Exactly solvable pieces for the spin-3/2 Heisenberg model on a modulated simple cubic lattice, J = (1, −1/2, 1/2)

Spins 3/2 sit on an infinite simple cubic lattice with a periodic pattern of couplings. Its 3D cell has four sites (A1 to A3, B), and B(1,1,1) is B shifted by (1,1,1) cells. Each cell's twelve bonds form three symmetry classes:
class 1, J₁ = 1: A1–B(1,1,1), A2–B, A3–B (making three-arm stars)
class 2, J₂ = −1/2: A1–B(1,0,0), A2–B(1,1,0), A3–B(1,0,1) (making three-arm stars)
class 3, J₃ = 1/2: A1–A2, A1–A2(1,0,1), A1–A3, A1–A3(1,1,0), A2–A3(0,1,0), A2–A3(0,0,−1) (making a connected net)
H = Σ J Sᵢ·Sⱼ counts each bond once, with ħ = 1. Bound the ground-state energy per site, e.

Decimal bounds are rounded outwards (lower ones down, upper ones up). Gaps and percentages come from the printed numbers.

Let cₖ be the mean of ⟨S·S⟩ over class k. The classes have 3/4, 3/4 and 3/2 bonds per site, so e = (3/4)c₁ − (3/8)c₂ + (3/4)c₃. An operator inequality on a small piece, averaged over its symmetry copies, constrains c₁, c₂ and c₃ in any state. Minimizing e under such constraints gives a lower bound. A piece's sites are numbered as listed, and a sum of spins shares its letter with its quantum number.

Single bonds allow −15/4 ≤ c₁, c₂, c₃ ≤ 9/4, so e ≥ −207/32, with the optimum c = (−15/4, 9/4, −15/4).

Stars.
(a) On the three-arm star {B, A2, A3, A1(−1,−1,−1)}, K = S₂+S₃+S₄ and T = S₁+K give S₁·K = (1/2)T(T+1) − (1/2)K(K+1) − 15/8, with minimum −33/4 at (K, T) = (9/2, 3) (next −27/4 at (7/2, 2), then −21/4 at (5/2, 1)). Its three bonds of class 1 give 3c₁ ≥ −33/4, which the last optimum's −45/4 violates.
(b) On the five-arm star {A1, A2, A3, A2(1,0,1), A3(1,1,0), B(1,1,1)}, K = S₂+…+S₆ and T = S₁+K give S₁·K = (1/2)T(T+1) − (1/2)K(K+1) − 15/8, with minimum −51/4 at (K, T) = (15/2, 6) (next −45/4 at (13/2, 5), then −39/4 at (11/2, 4)). Its bonds 1–6 (class 1) and 1–2, 1–3, 1–4, 1–5 (class 3) give c₁ + 4c₃ ≥ −51/4, which the last optimum's −75/4 violates.
By c₂ ≤ 9/4, (a) and (b), e = (3/8)(−c₂) + (3/16)(3c₁) + (3/16)(c₁ + 4c₃) ≥ −27/32 − 99/64 − 153/64 = −153/32, now at c = (−11/4, 9/4, −5/2).

Complete multipartite pieces.
(c) On the square {A1, B, A2, A3} (opposite corners first), K = S₁+S₂, L = S₃+S₄ and T = K+L give K·L = (1/2)T(T+1) − (1/2)L(L+1) − (1/2)K(K+1), with minimum −12 at (K, L, T) = (3, 3, 0) (next −11 at (3, 3, 1)). Its bonds 2–3, 2–4 (class 1) and 1–3, 1–4 (class 3) give 2c₁ + 2c₃ ≥ −12, which the last optimum's −21/2 satisfies.
They gain nothing, as c = (−11/4, 9/4, −5/2) still satisfies all 3 inequalities kept for these pieces. The others are c₁ + c₂ + 2c₃ ≥ −12, from equal weights on the square {A1, A2(1,0,0), B(1,0,0), A3(1,1,0)} (opposite corners first); and 2c₂ + 2c₃ ≥ −12, from equal weights on the square {A1, A2(0,−1,0), A3, B(1,0,0)} (opposite corners first).

Trial states give upper bounds.
Point the spins in a plane, with A1 at 0°, A2 at 125°, A3 at 125°, B at 330°, and turn them by 335°, 130° and 130° per cell along the three axes. Then c₁ = (9/4)cos 155°, c₂ = (3/2)cos 50° + (3/4)cos 55° and c₃ = (3/4)cos 125° + (3/2)cos 130°, so e ≤ −3.0980.
Put A2 and A3 down and A1 and B up, reversing with each step along the third axis. Then 3 of 3, 1 of 3 and 4 of 6 bonds are antiparallel, so c = (−9/4, 3/4, −3/4) and e ≤ −81/32 = −2.53125.
On each antiparallel bond of class 1 or 3, with i up and j down, now apply exp(−2iθ SˣᵢSʸⱼ), and write s = sin θ, u = cos θ. These gates commute, and a partner of spin S shortens a site's mean spin by u^(2S). Summing 2S over a site's partners gives m = 12 (A1, A3) and 9 (A2, B). With g = uᵐ⁻¹, a gated bond's ⟨S·S⟩ is multiplied by gᵢgⱼ + s(gᵢ + gⱼ), and any other's by u^(2S) for each partner that its ends don't share:
  c₁ = −(3/4)u¹⁶ − (3/2)u¹⁹ − 3su⁸ − (3/2)su¹¹
  c₂ = −(3/4)u¹⁸ + (3/2)u²¹
  c₃ = −(3/4)u¹⁹ + (3/4)u²¹ − (3/4)u²² − (3/4)su⁸ − (9/4)su¹¹
At s = 0.11, c ≈ (−2.4852, 0.6478, −0.9741) and e ≤ −2.8374.

Each row keeps the pieces above it, except in the last column. Gaps run from the exact fractions above to the −3.0980 of the coplanar state, relative to its magnitude.
pieces added | inequalities kept for these pieces (the strongest for each left side) | e ≥ | gap | e ≥ from these and single bonds
single bonds | 6 | −6.4688 | 109% | −6.4688
stars | 19 | −4.7813 | 54% | −4.7813
complete multipartite pieces | 3 | −4.7813 | 54% | −5.3438
The last column also rests on:
  for complete multipartite pieces, e = (3/8)(−c₂) + (3/8)(2c₁ + 2c₃) ≥ −27/32 − 9/2 = −171/32
Of the inequalities kept in all rows together, 17 aren't printed above, as no bound in the table needs them.

So −4.7813 ≤ e ≤ −3.0980. The coplanar state, with c ≈ (−2.03919, 1.39436, −1.39436), leaves slack 0.8556 in c₂ ≤ 9/4, 2.1324 in (a) and 5.1334 in (b). Multiplied by 3/8, 3/16 and 3/16, that is 19%, 24% and 57% of the gap of 1.6833. With e ≤ −3.0980, single bonds and the lettered inequalities force −2.750 ≤ c₁ ≤ 0.243; c₂ ≥ −2.239; −3.249 ≤ c₃ ≤ −0.255.